The Hartree–Fock weight in LiCN, from energy moments

LiCN is linear, in the order Li–C–N along z. It has Li–C = 1.91 Å and C–N = 1.17 Å. Ĥ is the Coulomb Hamiltonian of 10 electrons (6 more are frozen) in 9 orbitals: 4σ² 5σ² 6σ² 1π⁴ of Hartree–Fock (RHF) in cc-pVDZ, and the span of their 4 most occupied MP2 natural virtuals. Its rounded integrals define a finite-basis problem, not the continuum one. Energies are in mEh, with totals counted from E(RHF) = −99.780 Eh. The Fock levels are 4σ −1127 (58% on N), 5σ −554 (54% on N), 6σ −435, 1π −389 (54% on N), 2π 395 (53% on C), 7σ 667 and 8σ 1214 (56% on C). Percentages are uncertified weights of orbitals on atoms and, below, of vectors in excitations i → a of the RHF determinant (only the largest are listed).

ψ is the lowest of 1436 ¹A₁ states (in C₂v), with energy E₀. Bound w = |⟨Φ|ψ⟩|², for the RHF determinant Φ, from its Lanczos coefficients a_k (diagonal) and b_k, which encode its energy moments, and a sharp floor under the second level. Bounds are rounded outwards. Widths are taken from the printed bounds; other table entries, intermediate steps and diagnostics use unrounded values.

As exceptions, (V/D)², the share of the variance and the share of the slack come from the printed numbers.

The second ¹A₁ level (96% 1π → 2π), rounded down, is β = 268. A verified Cholesky factorization of Ĥ − β plus a rank-one term proves that only ψ lies below it (this step needs the whole matrix, and is not timed below). So w is Φ's whole weight below 268. These are the heaviest excitations in ψ, each with the norm V and mean energy D of its part of ĤΦ, and the first-order weight (V/D)² (all uncertified):
excitation | coupling V | energy D | (V/D)² | weight in ψ
1π² → 2π² | 316 | 1325 | 0.057 | 0.043
6σ 1π → 2π 8σ | 230 | 2066 | 0.012 | 0.0058
4σ 1π → 2π 8σ | 220 | 2617 | 0.0071 | 0.0047
5σ 1π → 2π 7σ | 154 | 1735 | 0.0079 | 0.0042
5σ² → 2π² | 91 | 1168 | 0.0061 | 0.0042

Their V² make up 79% of the variance, b₁² = 544.73². With a₁ = 0, Cantelli's inequality gives w ≥ 268²/(268² + 544.73²) ≈ 0.194. Next, a₂ = 2480.49, so the Ritz values are 1240.245 ∓ √(1240.245² + 544.73²) = −114.35 and 2594.84. As E₀ is below the first, averaging (Ĥ − 2594.84)² in Φ gives w ≤ (544.73² + 2594.84²)/2709.19² ≈ 0.958 (Gauss). For the other side, the pivots of the Lanczos matrix minus β start from d₁ = −268, with d₂ = 2480.49 − 268 + 544.73²/268 = 3319.7. Closing the chain with a* = β + b₂²/d₂ = 268 + 1144.38²/3319.7 = 662.5 makes β an eigenvalue, with the levels −235.8, 268 and 3110.8 (Gauss–Radau) and the lowest eigenvector (1, −0.4329, 0.5515). No spectrum with these moments has less weight below β (Chebyshev–Markov–Stieltjes), so w ≥ 1/(1 + 0.4329² + 0.5515²) ≈ 0.670.

Repeating this for 10 steps (19 ms to find a_k and b_k), the lowest levels also enclose E₀ (Lehmann, Ritz). The last column uses the uncertified w = 0.92607:
k | a_k | b_k | d_k | a* | E₀ ≥ | E₀ ≤ | w ≥ | w ≤ | width/(1 − w)
1 | 0 | 545 | −268 | −839 | −1107.2 | 0 | 0.194 | 1 | 11
2 | 2480 | 1144 | 3320 | 662 | −235.8 | −114.3 | 0.670 | 0.958 | 3.9
3 | 3610 | 1728 | 2948 | 1281 | −159.0 | −131.2 | 0.847 | 0.941 | 1.3
4 | 4182 | 2173 | 2901 | 1895 | −144.9 | −135.6 | 0.895 | 0.933 | 0.51
5 | 5356 | 2466 | 3461 | 2026 | −140.4 | −137.1 | 0.914 | 0.930 | 0.22
6 | 5644 | 2562 | 3618 | 2082 | −138.8 | −137.6 | 0.9215 | 0.9276 | 0.083
7 | 5165 | 2281 | 3082 | 1957 | −138.26 | −137.86 | 0.9243 | 0.9269 | 0.035
8 | 4448 | 2061 | 2491 | 1973 | −138.10 | −137.95 | 0.9253 | 0.9265 | 0.016
9 | 4222 | 1844 | 2250 | 1780 | −138.044 | −137.989 | 0.92576 | 0.92620 | 0.0060
10 | 4210 | 1672 | 2431 | 1419 | −138.020 | −138.003 | 0.92595 | 0.92611 | 0.0022

At k = 3, 84% of the slack is in the lower bound, whose spectrum puts 0.11 at 268. The true second level has no weight, and the heaviest excited levels have 0.0069 at 541 (95% 1π² → 2π²), 0.014 at 1034 (36% 1π² → 2π²) and 0.0055 at 1781 (24% 6σ 1π → 2π 8σ), uncertified. Lowering β to 65 or −57 would leave w ≥ 0.671 or 0.245. Knowing E₀ = −138.01 would give Eckart's w ≥ 268/406.01 ≈ 0.660, and Gordon's w ≤ 1/(1 + (138.01/544.73)²) ≈ 0.940, and then [0.886, 0.931] at k = 2, [0.915, 0.928] at k = 3 and [0.9226, 0.9267] at k = 4.

Varying Li–C, with new orbitals each time:
Li–C | b₁ | a₂ | b₂ | β | w ≥ (Cantelli) | w at k = 2 | w later | heaviest excitation
1.70 Å | 549 | 2500 | 1153 | 261 | 0.184 | [0.661, 0.958] | [0.9241, 0.9266] at k = 7 | 4.4% 1π² → 2π²
1.91 Å | 545 | 2480 | 1144 | 268 | 0.194 | [0.670, 0.958] | [0.9243, 0.9269] at k = 7 | 4.3% 1π² → 2π²
2.20 Å | 541 | 2448 | 1137 | 273 | 0.202 | [0.675, 0.958] | [0.9230, 0.9256] at k = 7 | 4.3% 1π² → 2π²
2.60 Å | 539 | 2422 | 1138 | 277 | 0.208 | [0.676, 0.957] | [0.9205, 0.9232] at k = 7 | 4.2% 1π² → 2π²
3.10 Å | 537 | 2413 | 1140 | 279 | 0.212 | [0.677, 0.957] | [0.9188, 0.9217] at k = 7 | 4.2% 1π² → 2π²